Chiral 3-state clock chain, with J₁, J₂, J₃, D₂ and D₃

An infinite chain has angles φ that are multiples of 120°. The energy is the sum over i of w = J₁·2cos(φᵢ − φᵢ₋₁) + J₂·2cos(φᵢ − φᵢ₋₂) + J₃·2cos(φᵢ − φᵢ₋₃) + D₂·2cos(φᵢ − φᵢ₋₂ − 120°) + D₃·2cos(φᵢ − φᵢ₋₃ − 120°). Bound the least energy per site, E₀, over all sequences, for (J₁, J₂, J₃, D₂, D₃) = (1, 5, 5, 5, 5), (3, −2, 2, 2, 1) and (−2, 3, 1, 2, 1).

Only the turns φᵢ − φᵢ₋₁ matter. Write each as a digit, in units of 120°. A sequence is a walk v → v′ on 9 states, the last two symbols, and w(x) is the cost of appending x. For any function u, u(v′) − u(v) telescopes, so E₀ ≥ min [w + u(v′) − u(v)] over all steps. Any cycle's mean cost is an upper bound, and the best u reaches the minimum mean cycle.

For (1, 5, 5, 5, 5), no step is cheaper than appending 2 to 00, so E₀ ≥ −1 − 5 − 5 − 5 − 5 = −21. Let fₖ(v) = min [w + fₖ₋₁(v′)], with f₀ = 0, be the least cost of k steps from v.

v | w(0) | w(1) | w(2) | f₁ | f₂ | f₃ | f₄
00 | 12 | 9 | −21 | −21 | −39 | −45 | −63
01 | 12 | −21 | 9 | −21 | −27 | −33 | −51
02 | −18 | 9 | 9 | −18 | −24 | −42 | −60
10 | 12 | −6 | −6 | −6 | −27 | −33 | −48
11 | −3 | −6 | 9 | −6 | −12 | −30 | −36
12 | −3 | 9 | −6 | −6 | −12 | −27 | −45
20 | −3 | 9 | −6 | −6 | −24 | −42 | −48
21 | 12 | −6 | −6 | −6 | −12 | −18 | −36
22 | −3 | −6 | 9 | −6 | −12 | −27 | −45

Cutting the walk into free pieces of k steps gives E₀ ≥ min fₖ/k = −21, −39/2, −15, −63/4. Karp's algorithm finds the cycle (002), which gives E₀ ≤ −14, leaving gaps of 27%, 21%, 3.8%, 6.7%. Gaps are relative to the full range of the energy per site, from the minimum to the maximum mean cycle, 26. Take u = min [fₖ + 14k] over k = 0 to 4. Then no excess Δ = w + u(v′) − u(v) + 14 is negative:

v | u | Δ(0) | Δ(1) | Δ(2)
00 | −11 | 26 | 27 | 0
01 | −7 | 33 | 0 | 30
02 | −4 | 0 | 27 | 27
10 | 0 | 15 | 1 | 4
11 | 0 | 11 | 8 | 23
12 | 0 | 11 | 23 | 8
20 | 0 | 0 | 16 | 4
21 | 0 | 26 | 8 | 8
22 | 0 | 11 | 8 | 23

Δ vanishes along 02 → 20 → 00 → 02, which repeats (002), so E₀ = J₁ − J₃ − D₂ − D₃ = −14. No other cycle ties. A cheapest fault, …(002) 02 (002)…, pays 4 on 20 → 02. Now vary J₂ alone. As E₀ is concave, certificates at the crossings and limits (not shown) prove the whole table.

a ground state | E₀ | range
(12) | (4J₂ − 17)/2 | J₂ ≤ −11/4
(002) | −14 | −11/4 ≤ J₂ ≤ 7
(02) | −7 − J₂ | J₂ ≥ 7

For (3, −2, 2, 2, 1), no step is cheaper than appending 2 to 21, so E₀ ≥ −3 − 4 − 2 − 2 − 1 = −12.

v | w(0) | w(1) | w(2) | f₁ | f₂ | f₃ | f₄
00 | 3 | 3 | −6 | −6 | −12 | −24 | −33
01 | 12 | −6 | −6 | −6 | −15 | −27 | −36
02 | 3 | −6 | 3 | −6 | −18 | −27 | −39
10 | 0 | 0 | 0 | 0 | −6 | −18 | −27
11 | 9 | 0 | −9 | −9 | −18 | −30 | −39
12 | 9 | −9 | 0 | −9 | −21 | −30 | −42
20 | −3 | 6 | −3 | −3 | −9 | −21 | −30
21 | 15 | −3 | −12 | −12 | −21 | −33 | −42
22 | 6 | −12 | 6 | −12 | −24 | −33 | −45

So E₀ ≥ min fₖ/k = −12, −12, −11, −45/4. Karp's algorithm finds the cycle (12), which gives E₀ ≤ −21/2, leaving gaps of 9.1%, 9.1%, 3.0%, 4.5%. Gaps are relative to the full range, 33/2. Take u = min [fₖ + (21/2)k] over k = 0 to 4. Then no excess Δ = w + u(v′) − u(v) + 21/2 is negative:

v | u | Δ(0) | Δ(1) | Δ(2)
00 | 0 | 27/2 | 27/2 | 9/2
01 | 0 | 45/2 | 9/2 | 9/2
02 | 0 | 27/2 | 3 | 21/2
10 | 0 | 21/2 | 21/2 | 21/2
11 | 0 | 39/2 | 21/2 | 3/2
12 | 0 | 39/2 | 0 | 15/2
20 | 0 | 15/2 | 33/2 | 15/2
21 | −3/2 | 27 | 9 | 0
22 | −3 | 39/2 | 0 | 33/2

Δ vanishes along 12 → 21 → 12, which repeats (12), so E₀ = (4J₂ + D₃ − 2J₁ − 2J₃ − 2D₂)/2 = −21/2. No other cycle ties. A cheapest fault, …(12) 212 (12)…, pays 15/2 on 12 → 22. Now vary D₃ alone.

a ground state | E₀ | range
(112) | 2D₃ − 9 | D₃ ≤ −4/3
(12) | (D₃ − 22)/2 | −4/3 ≤ D₃ ≤ 8/3
(122) | −7 − D₃ | D₃ ≥ 8/3

For (−2, 3, 1, 2, 1), no step is cheaper than appending 0 to 02, so E₀ ≥ −4 − 3 − 1 − 2 − 1 = −11.

v | w(0) | w(1) | w(2) | f₁ | f₂ | f₃ | f₄
00 | 1 | 4 | −5 | −5 | −16 | −18 | −29
01 | −2 | −5 | 7 | −5 | −10 | −15 | −23
02 | −11 | 7 | 4 | −11 | −13 | −24 | −29
10 | 1 | 1 | −2 | −2 | −13 | −15 | −26
11 | −5 | −2 | 7 | −5 | −7 | −18 | −20
12 | −8 | 7 | 1 | −8 | −10 | −21 | −26
20 | −2 | 4 | −2 | −2 | −13 | −18 | −26
21 | −2 | −2 | 4 | −2 | −7 | −15 | −20
22 | −8 | 4 | 4 | −8 | −10 | −21 | −26

So E₀ ≥ min fₖ/k = −11, −8, −8, −29/4. Karp's algorithm finds the cycle (02), which gives E₀ ≤ −13/2, leaving gaps of 38%, 13%, 13%, 6.3%. Gaps are relative to the full range, 12. Take u = min [fₖ + (13/2)k] over k = 0 to 4. Then no excess Δ = w + u(v′) − u(v) + 13/2 is negative:

v | u | Δ(0) | Δ(1) | Δ(2)
00 | −3 | 15/2 | 27/2 | 0
01 | 0 | 9/2 | 3/2 | 12
02 | −9/2 | 0 | 18 | 27/2
10 | 0 | 9/2 | 15/2 | 0
11 | 0 | 3/2 | 9/2 | 12
12 | −3/2 | 0 | 15 | 15/2
20 | 0 | 3/2 | 21/2 | 0
21 | 0 | 9/2 | 9/2 | 9
22 | −3/2 | 0 | 12 | 21/2

Δ vanishes along 02 → 20 → 02, which repeats (02), so E₀ = (J₁ − 2J₂ − 2J₃ − 2D₂ + D₃)/2 = −13/2. No other cycle ties. A cheapest fault, …(02) 002 (02)…, pays 3/2 on 20 → 00. Now vary D₃ alone.

a ground state | E₀ | range
(022) | 2D₃ − 4 | D₃ ≤ −2
(02) | (D₃ − 14)/2 | −2 ≤ D₃ ≤ 4/3
(002) | −5 − D₃ | D₃ ≥ 4/3